IMS localization for one electron and a row of nuclei

(a) One electron has H = −∇² − Σ2Zᵢ/rᵢ in Rydberg units, with fixed charges Z = (2, 3, 2) on a line at x = (0, 4, 10). Enclose its lowest energy E₀, without the nuclei's repulsion.
(b) As in (a), with x = (0, 6, 15).
(c) As in (a), with x = (0, 16, 40).

Bounds are rounded outwards (lower ones down, upper ones up), and each ramp's cost is rounded up. Percentage gaps come from the rounded numbers as printed.

(a) Sharing the kinetic energy in proportion to the charges gives the united atom's energy. The united atom gives E₀ ≥ −(2 + 3 + 2)² = −49. To use the distances, write H = ΣJHJ − Σ|∇J|² for cut-offs J on overlapping slabs, with ΣJ² = 1. A cosine ramp of width w costs π²/(4w²) < 5/(2w²), and a slab pays for its narrower ramp. With the kinetic energy a slab's own nucleus gives at least −Z², and each other one at least −2Z over its distance from the slab.

With the ramps on [3/2, 3] and [5, 13/2], the slabs give
  around x = 0: −4 − 6 − 4/7 − 10/9 = −736/63 > −11.7
  around x = 4: −9 − 8/3 − 8/7 − 10/9 = −877/63 > −14.0
  around x = 10: −4 − 4/5 − 6 − 10/9 = −536/45 > −12.0
and E₀ is at least the least of these.

The 1s state of charge Z has ⟨1/r⟩ = 1/R − (1/R + Z)e^(−2ZR) about a point at distance R. The 1s state at x = 4 gives E₀ ≤ −9 − 1 + 13e^(−24) − 2/3 + 38e^(−36)/3 < −10.6.

So −14.0 ≤ E₀ ≤ −10.6, a gap of 32% of the upper bound's size.

(b) The united atom gives E₀ ≥ −(2 + 3 + 2)² = −49.

With the ramps on [3, 5] and [7, 9], the slabs give
  around x = 0: −4 − 6 − 2/5 − 5/8 = −441/40 > −11.03
  around x = 6: −9 − 4/3 − 2/3 − 5/8 = −93/8 > −11.63
  around x = 15: −4 − 4/7 − 6 − 5/8 = −627/56 > −11.20
and E₀ is at least the least of these.

The 1s state at x = 6 gives E₀ ≤ −9 − 2/3 + 38e^(−36)/3 − 4/9 + 112e^(−54)/9 < −10.11.

So −11.63 ≤ E₀ ≤ −10.11, a gap of 15% of the upper bound's size.

(c) The united atom gives E₀ ≥ −(2 + 3 + 2)² = −49.

With the ramps on [10, 14] and [18, 22], the slabs give
  around x = 0: −4 − 3 − 2/13 − 5/32 = −3041/416 > −7.32
  around x = 16: −9 − 2/5 − 2/9 − 5/32 = −14081/1440 > −9.78
  around x = 40: −4 − 2/9 − 3 − 5/32 = −2125/288 > −7.38
and E₀ is at least the least of these.

The 1s state at x = 16 gives E₀ ≤ −9 − 1/4 + 49e^(−96)/4 − 1/6 + 73e^(−144)/6 < −9.41.

So −9.78 ≤ E₀ ≤ −9.41, a gap of 3.9% of the upper bound's size.